Bosons at fillings 2/3, 1 and 30 of the lowest Landau level, with V₀ = 1, V₂ = 0.1 and V₄ = 0.2

Spinless bosons on the infinite plane are confined to the lowest Landau level, with ν particles per flux quantum. A pair with relative angular momentum m costs Vₘ, with V₀ = 1, V₂ = 0.1 and V₄ = 0.2, and all others zero. We bound e, the least energy per particle, in this projected model.

Bounds are rounded outwards: lower ones down, and upper ones (the trial states' energies) up. Gaps and percentages come from the printed numbers.

The guiding centres Rⱼ have a structure factor s = ⟨|Σⱼ exp(ik·Rⱼ)|²⟩/N ≥ 0, averaged over angles and without the mean density's peak. Write x = k² and [f] = ∫s f exp(−x/2) dx. A particle has on average aₘ = 2ν − 2(−1)ᵐ + [Lₘ] ≥ 0 partners of relative angular momentum m, with Laguerre's Lₘ(x). The statistics make aₘ = 0 for odd m. With U = L₀ + 0.1L₂ + 0.2L₄ = 13/10 − x + (13/20)x² − (2/15)x³ + (1/120)x⁴, e = ½ΣVₘaₘ = 1.3ν − 1.3 + [U]/2. Since s ≥ 0, any W ≤ U has [W] ≤ [U]. A certificate is a W whose moment the constraints bound from below. Interval arithmetic proves each inequality for all x > 0.

ν = 2/3.
W = 0.344L₀ − 0.269L₁ − 0.031L₃ + 0.192L₄ = 0.236 − 0.406x + 1.059x²/2 − 0.737x³/6 + 0.192x⁴/24 ≤ U

x | 0.5 | 1 | 2 | 4 | 5.4 | 7 | 10.7 | 15
U | 0.946 | 0.825 | 0.967 | 1.300 | 0.945 | 0.425 | 10.91 | 104
W | 0.151 | 0.245 | 0.687 | 1.271 | 0.944 | 0.416 | 10.90 | 104

So [W] = 1.672 − 0.472ν + 0.344a₀ + 0.192a₄, and e ≥ −13/30 + 509/750 = 92/375.

ν = 1.
W = −0.33L₁ − 0.02L₃ + 0.19L₄ = −0.16 − 0.37x + 1.08x²/2 − 0.74x³/6 + 0.19x⁴/24 ≤ U

x | 0.5 | 1 | 2 | 4 | 6.9 | 10 | 19.3
U | 0.946 | 0.825 | 0.967 | 1.300 | 0.435 | 6.300 | 422
W | −0.225 | −0.105 | 0.400 | 1.133 | 0.425 | 5.973 | 406

So [W] = 1.08 + 0.32ν + 0.19a₄, and e ≥ 0.7.

ν = 30. Use the same certificate.

So [W] = 1.08 + 0.32ν + 0.19a₄, and e ≥ 37.7 + 5.34 = 43.04.

From above, a condensate with one vortex in each cell of area 2π has e = νΣU(G²) exp(−G²/2), over all reciprocal vectors. The triangular lattice's first shells, of six each, have G² = 4π/√3 times 1, 3 and 4, where U = 0.4292, 782.9 and 3172. The table sums all shells, unrounded. Laughlin's 1/p state has aₘ = 0 for m < p, so its energy is at most the largest that the constraints then allow.

State | ν = 2/3 | ν = 1 | ν = 30
triangular vortex lattice | 0.978 | 1.47 | 43.99
square vortex lattice | 1.126 | 1.69 | 50.66
domains of Laughlin's 1/2 and a vortex lattice | 0.974 (lattice at ν = 3/4) | 1.63 (lattice at ν = 5/4) | –

Optimized lower bounds follow, first from the pair constraints up to a given m, and last with one group of them left out.

Constraints | ν = 2/3 | ν = 1 | ν = 30 | Time
m ≤ 4 | 0.245 | 0.72 | 43.23 | 0.03 s
m ≤ 5 | 0.245 | 0.72 | 43.23 | 0.03 s
m ≤ 7 | 0.250 | 0.72 | 43.24 | 0.04 s
m ≤ 11 | 0.250 | 0.72 | 43.24 | 0.04 s
m ≤ 15 | 0.250 | 0.72 | 43.24 | 0.05 s
m ≤ 19 | 0.250 | 0.72 | 43.24 | 0.06 s
m ≤ 19 without the statistics' zeros | 0 | 0 | 37.69 | –
m ≤ 19 without aₘ ≥ 0 | −0.157 | 0.33 | 42.85 | –

With gaps relative to the best trial energy:
At ν = 2/3, 0.250 ≤ e ≤ 0.974 (74%).
At ν = 1, 0.72 ≤ e ≤ 1.47 (51%).
At ν = 30, 43.24 ≤ e ≤ 43.99 (1.7%).

The first amplitudes at the relaxations' optima are uncertified, and 0 means under 0.0005.

m | 0 | 2 | 4 | 6
ν = 2/3: aₘ with pair constraints | 0 | 5.02 | 0 | 5.17
ν = 1: aₘ with pair constraints | 0.72 | 7.38 | 0 | 4.36
in the best trial state | 2.32 | 6.13 | 0 | 8.57
ν = 30: aₘ with pair constraints | 67.96 | 185.28 | 0 | 251.56
in the best trial state | 69.58 | 183.94 | 0 | 257.13